Frustrating spins 1/2 and 3/2 on a sawtooth ring of 4 triangles

Sites 1, 3, 5, 7 have spin s = 1/2; sites 2, 4, 6, 8 have spin s = 3/2. H = Σ J Sᵢ·Sⱼ over 12 bonds:
J = 1 on 1–2, 1–8, 2–3, 3–4, 4–5, 5–6, 6–7, 7–8
J = x on 1–3, 1–7, 3–5, 5–7
As x rises from 0, bound the first point x* at which the ground state's total spin changes.

Bounds are rounded outwards (lower ones down, upper ones up), and the intercepts and slopes of the states' lines are rounded up. Percentages come from the printed bounds.

Write H = A + xB. For x ≤ 0, Lieb–Mattis applies to the sublattices {1,3,5,7} and {2,4,6,8}, of spins 4×1/2 = 2 and 4×3/2 = 6, so S = 4. Let E be the lowest energy with S = 4, and F that of the other 8 sectors. Certified diagonalization (<0.1 s) gives, at x = 0:
S | multiplets | energy ≥ | slope ⟨B⟩ ≤
0 | 46 | −6.290 | 0.150
1 | 120 | −6.388 | 0.310
2 | 152 | −6.826 | 0.531
3 | 140 | −7.293 | 0.683
4 | 100 | −7.872 | 0.796
5 | 56 | −5.023 | 0.872
6 | 24 | −1.746 | 0.865
7 | 7 | 1.999 | 1.001
The one sector left out has energy ≥ 5.999.

Split B into solvable pieces, with S(…) summing spins:
  S(1,5)·S(3,7) ≥ −1×(1 + 1) = −2
So B ≥ −2. By Weyl, F ≥ −7.293 − 2x while E's state at x = 0 gives E ≤ −7.871 + 0.796x, so x* ≥ 0.578/2.796 ≥ 0.206.

E and F are concave, so they lie above their chords and below their states' lines ⟨A⟩ + x⟨B⟩. The spin holds while one of E's lines is under F's chords, and has changed once one of F's lines is under E's chords. A coarse scan first finds the spin changed at x = 3, so start there.
x = 3: E ≥ −6.857 with line −3.585 − 1.09x, and F ≥ −6.945 (S = 0) with line −1.989 − 1.651x.
  −7.871 + 0.796x minus F's chord is −0.578 at 0 and 1.462 at 3, so x* ≥ 3×0.578/2.04 ≥ 0.85.
  −1.989 − 1.651x minus E's chord is 5.883 at 0 and −0.085 at 3, so x* ≤ 3×5.883/5.968 ≤ 2.96.
x = 2: E ≥ −6.609 with line −7.258 + 0.325x, and F ≥ −6.401 (S = 3) with line −6.499 + 0.05x.
  [0, 2] is safe: at worst, where two of E's lines meet at 0.613/0.471, −6.835 < −6.713.
  −7.258 + 0.325x minus F's chord is −0.207 at 2 and 0.662 at 3, so x* ≥ 2 + 1×0.207/0.869 ≥ 2.23.
  −1.989 − 1.651x minus E's chord is 1.318 at 2 and −0.085 at 3, so x* ≤ 2 + 1×1.318/1.403 ≤ 2.94.
x = 2.5: E ≥ −6.55 with line −6.142 − 0.162x, and F ≥ −6.482 (S = 3) with line −5.421 − 0.424x.
  [2, 2.5] is safe: at worst, at 2.5, −6.547 < −6.482.
  −6.142 − 0.162x minus F's chord is −0.065 at 2.5 and 0.317 at 3, so x* ≥ 2.5 + 0.5×0.065/0.382 ≥ 2.58.
  −1.989 − 1.651x minus E's chord is 0.4335 at 2.5 and −0.085 at 3, so x* ≤ 2.5 + 0.5×0.4335/0.5185 ≤ 2.92.
x = 2.8: E ≥ −6.676 with line −4.697 − 0.706x, and F ≥ −6.702 (S = 2) with line −3.917 − 0.994x.
  −6.142 − 0.162x minus F's chord is −0.065 at 2.5 and 0.1064 at 2.8, so x* ≥ 2.5 + 0.3×0.065/0.1714 ≥ 2.61.
  −3.917 − 0.994x minus E's chord is 0.148 at 2.5 and −0.0242 at 2.8, so x* ≤ 2.5 + 0.3×0.148/0.1722 ≤ 2.76.
x = 2.7: E ≥ −6.6154 with line −5.2434 − 0.508x, and F ≥ −6.6113 (S = 2) with line −4.4077 − 0.8161x.
  [2.5, 2.7] is safe: at worst, at 2.7, −6.615 < −6.612.
  −5.2434 − 0.508x minus F's chord is −0.0037 at 2.7 and 0.0362 at 2.8, so x* ≥ 2.7 + 0.1×0.0037/0.0399 ≥ 2.709.
  −4.4077 − 0.8161x minus E's chord is 0.00423 at 2.7 and −0.01678 at 2.8, so x* ≤ 2.7 + 0.1×0.00423/0.02101 ≤ 2.721.
x = 2.725: E ≥ −6.6287 with line −5.1113 − 0.5568x, and F ≥ −6.6322 (S = 2) with line −4.2891 − 0.8598x.
  −5.1113 − 0.5568x minus F's chord is −0.00336 at 2.7 and 0.00362 at 2.725, so x* ≥ 2.7 + 0.025×0.00336/0.00698 ≥ 2.7120.
  −4.2891 − 0.8598x minus E's chord is 0.00484 at 2.7 and −0.003355 at 2.725, so x* ≤ 2.7 + 0.025×0.00484/0.008195 ≤ 2.7148.

So 2.7120 ≤ x* ≤ 2.7148. The width is 0.10% of the lower end, and Weyl's bound reached 7.6% of that end. To first order in x, S = 0 would cross at (−6.29 + 7.872)/(0.796 − 0.15) ≈ 2.45. Classical spins start to cant near 1.50. Further diagonalization finds a ground state with S = 2 at x = 2.73; S = 0 at x = 3, 5 and 10.